LiH³⁺ at a bond length of 0.4: a short moment bootstrap, with its complete proof

An electron moves around two fixed nuclei on the z axis: A, of charge 3, at z = −0.2, and B, of charge 1, at z = 0.2. Its distances are a from A and b from B. E is the ground-state energy. In atomic units, without the constant Coulomb energy between A and B,
  H = −∇²/2 + V, with V = −3/a − 1/b.
A large variational calculation gives a computed E, which guides the searches but is not used in the proofs. The task is to bound E from both sides without a basis set, by a proof that can be checked by hand.

Use the prolate spheroidal coordinates λ = 5(a + b)/2 and μ = 5(a − b)/2, and let p = λ² − μ², so that λ ≥ 1, −1 ≤ μ ≤ 1 and V = 10μ/p − 20λ/p. The lowest state is unique and has no nodes, so it is a function of λ and μ. With Δ = ∇²,
  |∇λ|² = 25(λ² − 1)/p, |∇μ|² = 25(1 − μ²)/p, ∇λ·∇μ = 0, Δλ = 50λ/p, Δμ = −50μ/p.

Let ψ be the lowest state, ⟨X⟩ the mean of X with weight |ψ|², and g = ∇ ln ψ. For any function f, ⟨f(H − E)⟩ = 0, which after integrating by parts reads
  ⟨f|g|²/2 + f(V − E) − Δf/4⟩ = 0.
For any vector field Y, integrating by parts gives
  ⟨Y·g + div Y/2⟩ = 0,
where div(h∇v) = ∇h·∇v + hΔv. Here Y and ∇f must stay bounded near the charges, have no jumps, and grow at most like a power, so that no boundary term is left. The bootstrap keeps a few of these identities, forgets that they come from a wave function, and allows any probability distribution of the configuration and of g that satisfies them. The bound is the lowest energy of any allowed distribution. An identity that this distribution already satisfies can't improve it alone. One that it violates may not either, if other distributions tie with it. To prove a bound, add the identities with multipliers, so that f and Y become sums. Completing the square in g gives
  ⟨f(V − E) − Δf/4 + div Y/2 − |Y|²/(2f)⟩ ≤ 0, provided that f ≥ 0.
So if the function in these brackets is nowhere negative with E₀ in place of E, then (E − E₀)⟨f⟩ ≥ 0, and E ≥ E₀. “Proved” means that this was verified rigorously for all configurations by Bernstein subdivision. Proved bounds are rounded outwards, the window comes from the printed bounds, and its percentage is rounded up. Limits are for ε → 0⁺, and a vanishing probability can still add to a mean that is large there. The distributions are rounded, so they meet even the kept identities only to within about 3% of their terms.

Each round scans a list of 11 simple identities for single additions, taking each f with its matching Y. It also looks for groups, by adding all the identities up to some degree and, if they gain, dropping the least useful in turn. It sets aside additions that gain too little, are numerically doubtful, or would bring more than 6 new identities or 9 in all. Of the rest it keeps the one with the largest estimate of ln(old gap/new gap)/(n + 1), even if another has a better bound. Here n is the number of identities added, and the gap is to the computed E. Any other additions shown are picked afterwards, and only if their bounds are worse and don't nearly tie. The tests on the distributions also come afterwards, and play no part in the choice.

Start with (1) and (2):
  (1) f = 1: ⟨|g|²⟩/2 + 10⟨μ/p⟩ − 20⟨λ/p⟩ − E = 0.
  (2) Y = ∇λ: ⟨∇λ·g⟩ + 25⟨λ/p⟩ = 0.
With f = 1 and Y = 1.2∇λ, E ≥ −18 is proved.
The allowed distribution with the lowest energy is about this one (computed), which no wave function has:
  probability 1 at λ = 1/ε + 1, μ = 0 (far away, in the midplane), with g = −1.2∇λ
  probability 2.4ε at λ = 1, μ = ε − 1 (at A), with g = −1.2∇λ

Round 1. Some of the candidate identities, tested on this distribution with E = −18:
  (3) Y = μ∇λ: ⟨μ∇λ·g⟩ + 25⟨λμ/p⟩ = 0.
    Here the left side is 0 − 30.0 ≈ −30.0.
  (4) Y = λ∇μ: ⟨λ∇μ·g⟩ − 25⟨λμ/p⟩ = 0.
    Here the left side is 0 + 30.0 ≈ 30.0.
  (5) Y = ∇μ: ⟨∇μ·g⟩ − 25⟨μ/p⟩ = 0.
    Here the left side is 0 + 30.0 ≈ 30.0.
Adding identities to those kept so far would give (computed):
  (3): no gain (meaning under about 1% of what is left to gain)
  (4): E ≥ −10.7
  (5): E ≥ −8.0
Keep (5). The optimum is near f = 1 and Y = 0.8∇λ + 0.4∇μ.
The search goes on, and adds identities in one more round. A short proof is then sought for each round in turn, from the last back, and this is the latest round that gives one. The best bound proved along the way, by Bernstein subdivision, is E ≥ −7.05, with f = 1 + 0.27μ and Y = (0.725 + 0.2μ)∇λ + 0.524∇μ.

For a short proof, settle for E₀ = −8.2. Try larger and larger scales for the multipliers, rounding them to whole numbers one at a time and optimizing the rest again. The shortest proof found has f = 5 and Y = 4∇λ + 2∇μ. Then
  Δf = 0
  div Y = 100(2λ − μ)/p
  |Y|² = 400(λ² − 1)/p + 100(1 − μ²)/p
  U = f(V − E₀) − Δf/4 + div Y/2 = 41
No term of f is negative, so it remains to show that 2fU ≥ |Y|². Multiply by D = λ² − μ², which is positive:
  2DU = 82λ² − 82μ²
  D|Y|² = −300 + 400λ² − 100μ²
  N = D(2fU − |Y|²) = 300 + 10λ² − 310μ²
Take out factors that can't be negative in any configuration:
  N = 10(λ² − 1) + 310(1 − μ²)
In the final forms, every term is a product of squares and of factors that are nonnegative in the allowed ranges, so N ≥ 0 everywhere, and E ≥ −8.2.

For an upper bound, try ψ = P exp(−S), with S = αλ and P a polynomial. With the parameters optimized (computed), a constant polynomial gives −6.20.
For one more term in it, 10 candidates are tried. The best, and a few of those that do clearly worse, would give:
  λμ²: −6.21
  μ: −6.63
  λ³: −6.20
  μ³: −6.40
  λ: −6.20
Keep μ.

Take S = 5λ/7 and P = 5 − 2μ. By the variational principle E ≤ ⟨WP² + |∇P|²/2⟩/⟨P²⟩, where ⟨X⟩ is now the mean of X with weight exp(−2S). Here
  W = V + ΔS/2 − |∇S|²/2 = 5(125 − 42λ + 196μ − 125λ²)/(98p)
  P² = 25 − 20μ + 4μ²
  |∇P|²/2 = 50(1 − μ²)/p
The volume element is proportional to λ² − μ², with μ from −1 to 1 and λ from 1 to ∞. Every integrand is then a polynomial times exp(−kλ), and the integrals Aₙ of λⁿ exp(−kλ) obey Aₙ = A₀ + nAₙ₋₁/k. This gives ⟨1/p⟩ = 150/457, ⟨λ/p⟩ = 255/457, ⟨μ/p⟩ = 0, ⟨λ²/p⟩ = 507/457, ⟨λμ/p⟩ = 0, ⟨μ²/p⟩ = 50/457, ⟨μ⟩ = 0, ⟨λ²μ/p⟩ = 0, ⟨λμ²/p⟩ = 85/457, ⟨μ³/p⟩ = 0, ⟨μ²⟩ = 139/457 and ⟨λ²μ²/p⟩ = 169/457.
With the exact means, ⟨P²⟩ ≈ 26.22 and ⟨WP² + |∇P|²/2⟩ ≈ −173.6, which proves E ≤ −6.62.

Together, −8.2 ≤ E ≤ −6.62, a window of 1.58. The continuum starts at 0, so the state is bound, and the window is at most 24% of its binding energy.